The zero-point energy of springs on a graph of six sites and eight bonds

Each site has a position x and a momentum p = −i∂/∂x. Enclose the lowest eigenvalue E₀ of
  (a) 2H = Σ pᵢ² + 2x₁² + 4x₂² + 4x₃² + 2x₄² + 2x₅² + 4x₆² + (x₁ − x₂)² + (x₁ − x₃)² + 2(x₁ − x₄)² + 3(x₂ − x₅)² + 3(x₃ − x₅)² + (x₄ − x₅)² + 3(x₄ − x₆)² + 2(x₅ − x₆)²
  (b) 2H = Σ pᵢ² + x₁² + 3x₂² + 3x₃² + 2x₄² + x₅² + x₆² + 4(x₁ − x₂)² + 4(x₁ − x₃)² + 2(x₁ − x₄)² + 2(x₂ − x₅)² + 2(x₃ − x₅)² + (x₄ − x₅)² + 2(x₄ − x₆)² + 2(x₅ − x₆)²

Bounds are rounded outwards (lower ones down, upper ones up), and the rounded matrix W has its diagonal lowered where the proof needs it. Percentages come from the rounded numbers as printed.

(a) The potential is xᵀKx/2, with K = [[6, −1, −1, −2, 0, 0], [−1, 8, 0, 0, −3, 0], [−1, 0, 8, 0, −3, 0], [−2, 0, 0, 8, −1, −3], [0, −3, −3, −1, 11, −2], [0, 0, 0, −3, −2, 9]]. Dropping the springs gives E₀ ≥ 3 + 3√2/2 ≥ 5.1213, and a product of Gaussians gives E₀ ≤ ½Σ√Kᵢᵢ = 3/2 + 3√2 + √6/2 + √11/2 ≤ 8.6257. The exact answer is ½ tr √K, so let W be a rounded, symmetric √K. With A = ∇ + Wx and R = K − W², 2H = A†·A + ΣWᵢᵢ + xᵀRx. If R is diagonally dominant then R ⪰ 0, and ½ tr W is a lower bound. The energy of the state exp(−xᵀWx/2) exceeds that by ¼ tr(RW⁻¹), which is at most (tr R)/(4w) if W ⪰ w > 0.

Keeping only the diagonal and the bonds, take W = [[2.2, −0.2, −0.2, −0.4, 0, 0], [−0.2, 2.6, 0, 0, −0.5, 0], [−0.2, 0, 2.6, 0, −0.5, 0], [−0.4, 0, 0, 2.5, −0.2, −0.5], [0, −0.5, −0.5, −0.2, 3, −0.4], [0, 0, 0, −0.5, −0.4, 2.7]].
Then R = [[0.92, −0.04, −0.04, −0.12, −0.28, −0.2], [−0.04, 0.95, −0.29, −0.18, −0.2, −0.2], [−0.04, −0.29, 0.95, −0.18, −0.2, −0.2], [−0.12, −0.18, −0.18, 1.3, −0.1, −0.48], [−0.28, −0.2, −0.2, −0.1, 1.3, 0.18], [−0.2, −0.2, −0.2, −0.48, 0.18, 1.3]], whose diagonal dominates by 0.24, 0.04, 0.04, 0.24, 0.34, 0.04. So E₀ ≥ 7.8. Gershgorin's discs give w = 1.4, and E₀ ≤ 7.8 + 6.72/(4·1.4) = 9, which does not improve on the earlier upper bound.

Take W = [[2.35, −0.2, −0.2, −0.4, −0.05, −0.05], [−0.2, 2.7, −0.05, −0.05, −0.5, −0.05], [−0.2, −0.05, 2.7, −0.05, −0.5, −0.05], [−0.4, −0.05, −0.05, 2.65, −0.2, −0.55], [−0.05, −0.5, −0.5, −0.2, 3.1, −0.35], [−0.05, −0.05, −0.05, −0.55, −0.35, 2.85]].
Then R = [[0.2325, −0.0475, −0.0475, −0.0575, −0.025, 0.0025], [−0.0475, 0.4125, −0.025, 0.0575, −0.1625, 0.0625], [−0.0475, −0.025, 0.4125, 0.0575, −0.1625, 0.0625], [−0.0575, 0.0575, 0.0575, 0.47, −0.1125, −0.07], [−0.025, −0.1625, −0.1625, −0.1125, 0.725, −0.08], [0.0025, 0.0625, 0.0625, −0.07, −0.08, 0.445]], whose diagonal dominates by 0.0525, 0.0575, 0.0575, 0.115, 0.1825, 0.1675. So E₀ ≥ 8.175. Gershgorin's discs give w = 1.4, and E₀ ≤ 8.175 + 2.6975/(4·1.4) ≤ 8.6567, which does not improve on the earlier upper bound.

Hence 8.175 ≤ E₀ ≤ 8.6257, a gap of 13% of the upper bound on what the springs add (8.6257 − 5.1213 = 3.5044). Numerically (uncertified) E₀ ≈ 8.4102, so the lower bound has 52% of the slack.

(b) Now K = [[11, −4, −4, −2, 0, 0], [−4, 9, 0, 0, −2, 0], [−4, 0, 9, 0, −2, 0], [−2, 0, 0, 7, −1, −2], [0, −2, −2, −1, 8, −2], [0, 0, 0, −2, −2, 5]]. Without springs, E₀ ≥ 3/2 + √2/2 + √3 ≥ 3.9391, and a product of Gaussians gives E₀ ≤ ½Σ√Kᵢᵢ = 3 + √2 + √5/2 + √7/2 + √11/2 ≤ 8.5135.

Keeping only the diagonal and the bonds, take W = [[2.9, −0.7, −0.7, −0.4, 0, 0], [−0.7, 2.6, 0, 0, −0.4, 0], [−0.7, 0, 2.6, 0, −0.4, 0], [−0.4, 0, 0, 2.3, −0.2, −0.5], [0, −0.4, −0.4, −0.2, 2.4, −0.4], [0, 0, 0, −0.5, −0.4, 1.9]].
Then R = [[1.45, −0.15, −0.15, 0.08, −0.64, −0.2], [−0.15, 1.59, −0.65, −0.36, 0, −0.16], [−0.15, −0.65, 1.59, −0.36, 0, −0.16], [0.08, −0.36, −0.36, 1.26, −0.26, 0.02], [−0.64, 0, 0, −0.26, 1.72, −0.38], [−0.2, −0.16, −0.16, 0.02, −0.38, 0.98]], whose diagonal dominates by 0.23, 0.27, 0.27, 0.18, 0.44, 0.06. So E₀ ≥ 7.35. Gershgorin's discs give w = 1, and E₀ ≤ 7.35 + 8.59/(4·1) = 9.4975, which does not improve on the earlier upper bound.

Take W = [[3.05, −0.7, −0.7, −0.4, −0.1, −0.05], [−0.7, 2.8, −0.1, −0.05, −0.4, −0.05], [−0.7, −0.1, 2.8, −0.05, −0.4, −0.05], [−0.4, −0.05, −0.05, 2.45, −0.25, −0.45], [−0.1, −0.4, −0.4, −0.25, 2.65, −0.45], [−0.05, −0.05, −0.05, −0.45, −0.45, 2.1]].
Then R = [[0.545, −0.0375, −0.0375, 0.0825, −0.1125, −0.0375], [−0.0375, 0.495, −0.095, −0.145, 0.035, 0.0025], [−0.0375, −0.095, 0.495, −0.145, 0.035, 0.0025], [0.0825, −0.145, −0.145, 0.5675, −0.0075, −0.09], [−0.1125, 0.035, 0.035, −0.0075, 0.3825, −0.02], [−0.0375, 0.0025, 0.0025, −0.09, −0.02, 0.1775]], whose diagonal dominates by 0.2375, 0.18, 0.18, 0.0975, 0.1725, 0.025. So E₀ ≥ 7.925. Gershgorin's discs give w = 1.05, and E₀ ≤ 7.925 + 2.6625/(4·1.05) = 4793/560 ≤ 8.5590, which does not improve on the earlier upper bound.

Hence 7.925 ≤ E₀ ≤ 8.5135, a gap of 13% of the upper bound on what the springs add (8.5135 − 3.9391 = 4.5744). Numerically E₀ ≈ 8.1831, so the upper bound has 56% of the slack.